Order of two Bloch levels at X in an orthorhombic lattice with space group P222₁

A particle in the infinite continuum has H = −∇² + V, with

V = 0.2 C₁ + 0.1 C₂ − 0.1 C₃ − 0.2 C₄
C₁ = cos x
C₂ = cos x cos y
C₃ = sin x cos z
C₄ = cos x sin y sin z

The coordinates are the phases bᵢ·r of the cell's reciprocal basis, so ∇² = ∂x² + 1.5∂y² + 2∂z², with energies in units of ħ²b₁²/2m. Reciprocal vectors G = (h, j, l) have integer entries, and |G|² = h² + 1.5j² + 2l².

At Bloch vector k = (1/2, 0, 0), sector A is even under (x, y, z) → (−x, −y, z + π) and (−x, y, −z + π). Sector B is odd under (−x, −y, z + π) and (−x, y, −z + π). Bound their lowest levels, E_A and E_B, and Δ = E_B − E_A.

Bounds are rounded outwards (lower ones down, upper ones up). Percentages, and bounds on Δ for this V, come from the printed numbers.

Term by term V ≥ −(0.2×1 + 0.1×1 + 0.1×1 + 0.2×1) = −0.6, and subdividing the cell proves V ≥ v = −0.424.

Sector A has symmetrized waves of kinetic energy 0.25, 1.75, 2.25, …, of which twelve are needed.

function | kinetic energy t | mean square
f₁ = cos(x/2) | 0.25 | 1/2
f₂ = cos(x/2) cos y | 1.75 | 1/4
f₃ = cos(3x/2) | 2.25 | 1/2
f₄ = sin(x/2) cos z | 2.25 | 1/4
f₅ = cos(3x/2) cos y | 3.75 | 1/4
f₆ = cos(x/2) sin y sin z | 3.75 | 1/8
f₇ = sin(3x/2) cos z | 4.25 | 1/4
f₈ = cos(3x/2) sin y sin z | 5.75 | 1/8
f₉ = cos(5x/2) | 6.25 | 1/2
f₁₀ = cos(5x/2) cos y | 7.75 | 1/4
f₁₁ = sin(5x/2) cos z | 8.25 | 1/4
f₁₂ = cos(5x/2) sin y sin z | 9.75 | 1/8

C₁f₁ = (1/2) f₁ + (1/2) f₃
C₂f₁ = (1/2) f₂ + (1/2) f₅
C₃f₁ = (1/2) f₄ + (1/2) f₇
C₄f₁ = (1/2) f₆ + (1/2) f₈
Vf₁ = 0.1 f₁ + 0.05 f₂ + 0.1 f₃ − 0.05 f₄ + 0.05 f₅ − 0.1 f₆ − 0.05 f₇ − 0.1 f₈
C₁f₃ = (1/2) f₁ + (1/2) f₉
C₂f₃ = (1/2) f₂ + (1/2) f₁₀
C₃f₃ = −(1/2) f₄ + (1/2) f₁₁
C₄f₃ = (1/2) f₆ + (1/2) f₁₂
Vf₃ = 0.1 f₁ + 0.05 f₂ + 0.05 f₄ − 0.1 f₆ + 0.1 f₉ + 0.05 f₁₀ − 0.05 f₁₁ − 0.1 f₁₂

So f₁ has energy θ = 0.25 + 0.1 = 0.35, and squared couplings (after normalization) w₂ = 0.05²/2 = 0.00125, w₃ = 0.1² = 0.01, w₄ = 0.05²/2 = 0.00125, w₅ = 0.05²/2 = 0.00125, w₆ = 0.1²/4 = 0.0025, w₇ = 0.05²/2 = 0.00125 and w₈ = 0.1²/4 = 0.0025. Orthogonal to f₁ and f₃, H ≥ t + v ≥ 1.75 − 0.424 = 1.326. So E = 0.3406 is a lower bound if the Schur complement of H − E on f₁ and f₃ is nonnegative. Each other function lowers that by at most the product of its couplings over t + v − E, which leaves 1/2 × [[a, b], [b, c]], with
a = 0.0094 − 0.00125/0.9854 − 0.00125/1.4854 − 0.00375/2.9854 − 0.00125/3.4854 − 0.0025/4.9854 ≥ 0.00517
c = 1.9094 − 0.00125/0.9854 − 0.00125/1.4854 − 0.0025/2.9854 − 0.01/5.4854 − 0.00125/6.9854 − 0.00125/7.4854 − 0.0025/8.9854 ≥ 1.904
|b| = |0.1 − 0.00125/0.9854 + 0.00125/1.4854 − 0.0025/2.9854| ≤ 0.09874
As a > 0 and ac ≥ b², E_A ≥ 0.3406. From above, f₁ + u f₃ has energy (0.35 + 0.2 u + 2.25 u²)/(1 + u²), and u = −0.052 gives E_A ≤ 0.3448.

Sector B starts at t = 0.25, 1.75, 2.25, …, of which twelve are needed.

function | t | mean square
g₁ = sin(x/2) | 0.25 | 1/2
g₂ = sin(x/2) cos y | 1.75 | 1/4
g₃ = sin(3x/2) | 2.25 | 1/2
g₄ = cos(x/2) cos z | 2.25 | 1/4
g₅ = sin(3x/2) cos y | 3.75 | 1/4
g₆ = sin(x/2) sin y sin z | 3.75 | 1/8
g₇ = cos(3x/2) cos z | 4.25 | 1/4
g₈ = sin(3x/2) sin y sin z | 5.75 | 1/8
g₉ = sin(5x/2) | 6.25 | 1/2
g₁₀ = sin(5x/2) cos y | 7.75 | 1/4
g₁₁ = cos(5x/2) cos z | 8.25 | 1/4
g₁₂ = sin(5x/2) sin y sin z | 9.75 | 1/8

C₁g₁ = −(1/2) g₁ + (1/2) g₃
C₂g₁ = −(1/2) g₂ + (1/2) g₅
C₃g₁ = (1/2) g₄ − (1/2) g₇
C₄g₁ = −(1/2) g₆ + (1/2) g₈
Vg₁ = −0.1 g₁ − 0.05 g₂ + 0.1 g₃ − 0.05 g₄ + 0.05 g₅ + 0.1 g₆ + 0.05 g₇ − 0.1 g₈
C₁g₃ = (1/2) g₁ + (1/2) g₉
C₂g₃ = (1/2) g₂ + (1/2) g₁₀
C₃g₃ = (1/2) g₄ − (1/2) g₁₁
C₄g₃ = (1/2) g₆ + (1/2) g₁₂
Vg₃ = 0.1 g₁ + 0.05 g₂ − 0.05 g₄ − 0.1 g₆ + 0.1 g₉ + 0.05 g₁₀ + 0.05 g₁₁ − 0.1 g₁₂

Here θ = 0.25 − 0.1 = 0.15, and w₂ = 0.05²/2 = 0.00125, w₃ = 0.1² = 0.01, w₄ = 0.05²/2 = 0.00125, w₅ = 0.05²/2 = 0.00125, w₆ = 0.1²/4 = 0.0025, w₇ = 0.05²/2 = 0.00125 and w₈ = 0.1²/4 = 0.0025. Keeping g₁ and g₃, with E = 0.1413 below 1.75 − 0.424:
a = 0.0087 − 0.00125/1.1847 − 0.00125/1.6847 − 0.00375/3.1847 − 0.00125/3.6847 − 0.0025/5.1847 ≥ 0.0049
c = 2.1087 − 0.00125/1.1847 − 0.00125/1.6847 − 0.0025/3.1847 − 0.01/5.6847 − 0.00125/7.1847 − 0.00125/7.6847 − 0.0025/9.1847 ≥ 2.10374
|b| = |0.1 + 0.00125/1.1847 − 0.00125/1.6847 + 0.0025/3.1847| ≤ 0.1011
As a > 0 and ac ≥ b², E_B ≥ 0.1413. From above, g₁ + u g₃ has energy (0.15 + 0.2 u + 2.25 u²)/(1 + u²), and u = −0.048 gives E_B ≤ 0.1453.

So far −0.2035 ≤ Δ ≤ −0.1953, which already puts B lower. Now let P project on a sector's n functions of least kinetic energy, listed above or not. Ritz's upper bound ignores the rest. Schur's lower bound keeps the couplings to them, but lowers V to −0.424 among them. Aronszajn's lowers W = V + 0.424 ≥ 0 to WP(PWP)⁻¹PW, and also bounds the second level, which Temple's inequality needs.

sector | n | Ritz (upper) | Schur | Aronszajn | Temple | (upper − best lower)/splitting | time
A | 1 | 0.350 | 0.339 | 0.339 | 0.329 | 5.5% | 4 ms
A | 4 | 0.3433 | 0.3413 | 0.3413 | 0.3385 | 1.0% | 4 ms
A | 10 | 0.341566 | 0.341555 | 0.341555 | 0.341520 | 0.0055% | 4 ms
A | 22 | 0.34155613 | 0.34155571 | 0.34155571 | 0.34155312 | 0.00021% | 6 ms
B | 1 | 0.1500 | 0.1402 | 0.1405 | 0.1330 | 4.8% | 4 ms
B | 4 | 0.1439 | 0.1416 | 0.1416 | 0.1384 | 1.2% | 4 ms
B | 10 | 0.1418493 | 0.1418402 | 0.1418403 | 0.1418078 | 0.0045% | 4 ms
B | 22 | 0.14184121 | 0.14184074 | 0.14184074 | 0.14183784 | 0.00024% | 5 ms

Hence −0.19971539 ≤ Δ ≤ −0.19971450, and B is lower. Among all the levels at this k (uncertified), E_A is band 2 and E_B is band 1.

First-order perturbation theory gives Δ = −0.2. Second order gives 0.35 − 0.00125/1.5 − 0.01125/2 − 0.00375/3.5 − 0.00125/4 − 0.0025/5.5 ≈ 0.341703 for A, which is provably too high, by about 0.074% of |Δ|. For B it gives 0.15 − 0.00125/1.5 − 0.01125/2 − 0.00375/3.5 − 0.00125/4 − 0.0025/5.5 ≈ 0.141703, which is provably too low, by about 0.069% of |Δ|.

By Hellmann–Feynman, ⟨C⟩ is a level's slope in that term's amplitude. The means in the converged states are uncertified, and the last column is proved.

term | mean in f₁ | in state A | in g₁ | in state B | Δ without the term
C₁ | 1/2 | 0.45 | −1/2 | −0.55 | [−0.000001, 0.000001]
C₂ | 0 | −0.02 | 0 | −0.03 | [−0.200, −0.199]
C₃ | 0 | 0.02 | 0 | 0.02 | [−0.200, −0.199]
C₄ | 0 | 0.01 | 0 | 0.01 | [−0.200, −0.199]